18 spin-polarized electrons on Haldane's sphere at 2l = 36 with V₁ and V₃ repulsion

N = 18 spin-polarized electrons share the 37 orbitals of one Landau level on a sphere, a finite shell with l = 18. That is one flux quantum below the value 2l = 2 N + 1 of the anti-Pfaffian ν = 1/2 state. With n_m the number of pairs of angular momentum 2l − m (m odd), and Haldane's pseudopotentials V_m as coefficients,
H = n₁ + 0.75 n₃.
Bound the ground-state energy E.

Bounds are rounded outwards (lower ones down, upper ones up), and the certificate's constant down. Gaps come from the printed numbers.

The 18 numbers n_m ≥ 0 sum to 153. Spread evenly over the pair states they give 27.85, the mean energy of all 1.8×10¹⁰ states. The occupations 1100000001111111111000000000011111100 of the L_z orbitals give E ≤ 21.57. An unrestricted determinant (0.2 s) gives E ≤ 21.33. Gaps to the best upper bound are given as shares of the 6.52 gained below that mean.

Minimizing ⟨H⟩ over mean n_m, under conditions that every state obeys, bounds E from below. The rank-k density multipole has the square G_k = 18 + 2 Σ R_k(m) n_m ≥ 0, where the 6j symbol in R_k(m) = 37(−1)^m{18 18 36−m; 18 18 k} makes it a polynomial in x = (36 − m)(37 − m)/684 − 1: R₁ = x, R₂ = (684 x² + x − 228)/455.
The G_k with k ≤ 2 leave the bound at the trivial 0.
With G₁, …, G₃ alone, the minimum 2.16 has n₁ ≈ 2.16, n₅ ≈ 76.72, n₁₉ ≈ 28.40 and n₂₁ ≈ 45.72, where R₃ ≈ 0.241, −0.450, 0.409, 0.293 and G₁ = G₂ = G₃ = 0. Dually, with rounded multipliers, every V_m ≥ 0.1085 + 0.5096 R₁ + 0.6086 R₂ + 0.4869 R₃, and Σ R_k n_m ≥ −9, so E ≥ 153·0.1085 − 9·1.6051 ≥ 2.15.
With G₁, …, G₄ alone, the minimum 8.64 has n₁ ≈ 8.65, n₅ ≈ 60.25, n₁₅ ≈ 16.99, n₁₇ ≈ 52.51 and n₃₅ ≈ 14.60, where R₄ ≈ −0.065, −0.218, 0.035, −0.191, 0.971 and G₁ = G₂ = G₃ = G₄ = 0. Dually, again with rounded multipliers, every V_m ≥ 0.1596 + 0.4793 R₁ + 0.5911 R₂ + 0.4773 R₃ + 0.2073 R₄, so E ≥ 153·0.1596 − 9·1.7550 ≥ 8.62.
With G₁, …, G₅ alone, the minimum 9.55 has n₁ ≈ 9.55, n₅ ≈ 57.02, n₁₅ ≈ 58.96, n₁₇ ≈ 1.24, n₂₇ ≈ 21.11 and n₂₉ ≈ 5.12, where R₅ ≈ −0.295, 0.176, −0.343, −0.211, 0.220, −0.080 and G₁ = G₂ = G₃ = G₄ = G₅ = 0.
With G₁, …, G₈ alone, the minimum 9.70 has n₁ ≈ 9.70, n₅ ≈ 56.22, n₁₃ ≈ 13.22, n₁₅ ≈ 40.66, n₂₃ ≈ 22.95, n₂₅ ≈ 1.69 and n₃₅ ≈ 8.56, where R₈ ≈ −0.421, −0.145, 0.012, −0.260, 0.263, −0.034, 0.895 and G₁ = G₂ = G₃ = G₄ = G₅ = G₈ = 0.
Each row gives the bound, and the multipole that its minimum violates most, both from unrounded n_m.
conditions | E ≥ | gap | worst multipole | time
G_k, k ≤ 2 | 0.00 | 327% | G₃ = −133 | <1 ms
G_k, k ≤ 3 | 2.16 | 294% | G₄ = −76 | <1 ms
G_k, k ≤ 4 | 8.64 | 195% | G₁₇ = −44 | 1 ms
G_k, k ≤ 5 | 9.55 | 181% | G₈ = −56 | 2 ms
G_k, k ≤ 6 | 9.55 | 181% | G₈ = −56 | 2 ms
G_k, k ≤ 8 | 9.70 | 178% | G₉ = −62 | 3 ms
G_k, k ≤ 10 | 11.38 | 153% | G₁₇ = −24 | 5 ms
G_k, k ≤ 12 | 11.72 | 147% | G₁₇ = −25 | 9 ms
G_k, k ≤ 16 | 11.72 | 147% | G₁₇ = −25 | 20 ms
G_k, k ≤ 20 | 12.51 | 135% | G₂₃ = −0.65 | 20 ms
G_k, k ≤ 28 | 12.51 | 135% | G₃₄ = −0.082 | 50 ms
G_k, k ≤ 36 | 12.51 | 135% | all ≥ 0 | 80 ms

A rounded certificate for the full linear program subtracts
0.3071 G₁ + 0.3336 G₂ + 0.2204 G₃ + 0.0678 G₄ + 0.0539 G₇ + 0.1024 G₈ + 0.1067 G₉ + 0.0539 G₁₀ + 0.0396 G₁₆ + 0.0492 G₁₇ + 0.0357 G₁₈ + 0.0052 G₁₉ + 0.0035 G₃₄
from H, leaving the constant −24.82200 and pair energies ≥ 0.24385. So E ≥ 153·0.24385 − 24.82200 ≥ 12.48. The best trial state's excess of 8.85 over that sits, by unrounded values, in n₃ (13%), G₉ (13%), G₈ (11%), G₃ (11%), G₂ (10%) and G₁₀ (7%), with the other 35% in smaller terms. The unrounded certificate, which isn't printed, proves the stronger 12.51.

For cubic O, O†O + OO† has no three-body part, so it constrains the n_m too. Its positivity for O = a†a†a† (T1: 49 blocks up to 6×6, 0.1 s) gives 16.18 (gap 79%). Adding O = a†a†a (T2: 53 blocks up to 18×18, 0.4 s) gives 17.86 (gap 53%). In all, 17.86 ≤ E ≤ 21.33, with the lower bound from the run with T2, whose own certificate isn't printed.

The mean n_m for m ≤ 19 at each optimum, and the structure factor from all the unrounded n_m (uncertified):
m | x | spread evenly | linear program | + T1, T2 | best trial
1 | 0.84 | 16.31 | 12.51 | 12.22 | 12.47
3 | 0.64 | 15.39 | 0 | 7.53 | 11.81
5 | 0.45 | 14.47 | 37.69 | 24.70 | 16.97
7 | 0.27 | 13.55 | 10.49 | 14.99 | 17.81
9 | 0.11 | 12.64 | 15.83 | 14.81 | 14.87
11 | −0.05 | 11.72 | 11.62 | 10.96 | 11.31
13 | −0.19 | 10.80 | 0 | 6.99 | 8.73
15 | −0.32 | 9.88 | 6.49 | 7.80 | 7.38
17 | −0.44 | 8.96 | 11.90 | 9.42 | 7.69
19 | −0.55 | 8.04 | 16.36 | 8.82 | 8.51
G_k/18 for k = 1, …, 12, linear program: 0, 0, 0, 0, 2.09, 1.78, 0, 0, 0, 0, 0.17, 2.76.
+ T1, T2: 0.02, 0.07, 0.15, 0.24, 1.78, 0.87, 0.49, 0.30, 0.29, 0.45, 0.67, 1.18.
Best trial: 0.07, 0.14, 0.24, 0.32, 1.64, 0.45, 0.50, 0.53, 0.61, 0.63, 0.72, 0.68.

Adding ⟨H⟩ ≤ 21.34 (just above the upper bound) and extremizing each quantity proves that every ground state has 8.49 ≤ ⟨n₁⟩ ≤ 16.21, 5.99 ≤ ⟨n₃⟩ ≤ 17.13, 1.16 ≤ ⟨G₅⟩ ≤ 38.78 and G₁ ≤ 12.5. As L(L + 1) = 342 G₁, its angular momentum is L ≤ 64, out of a possible 171.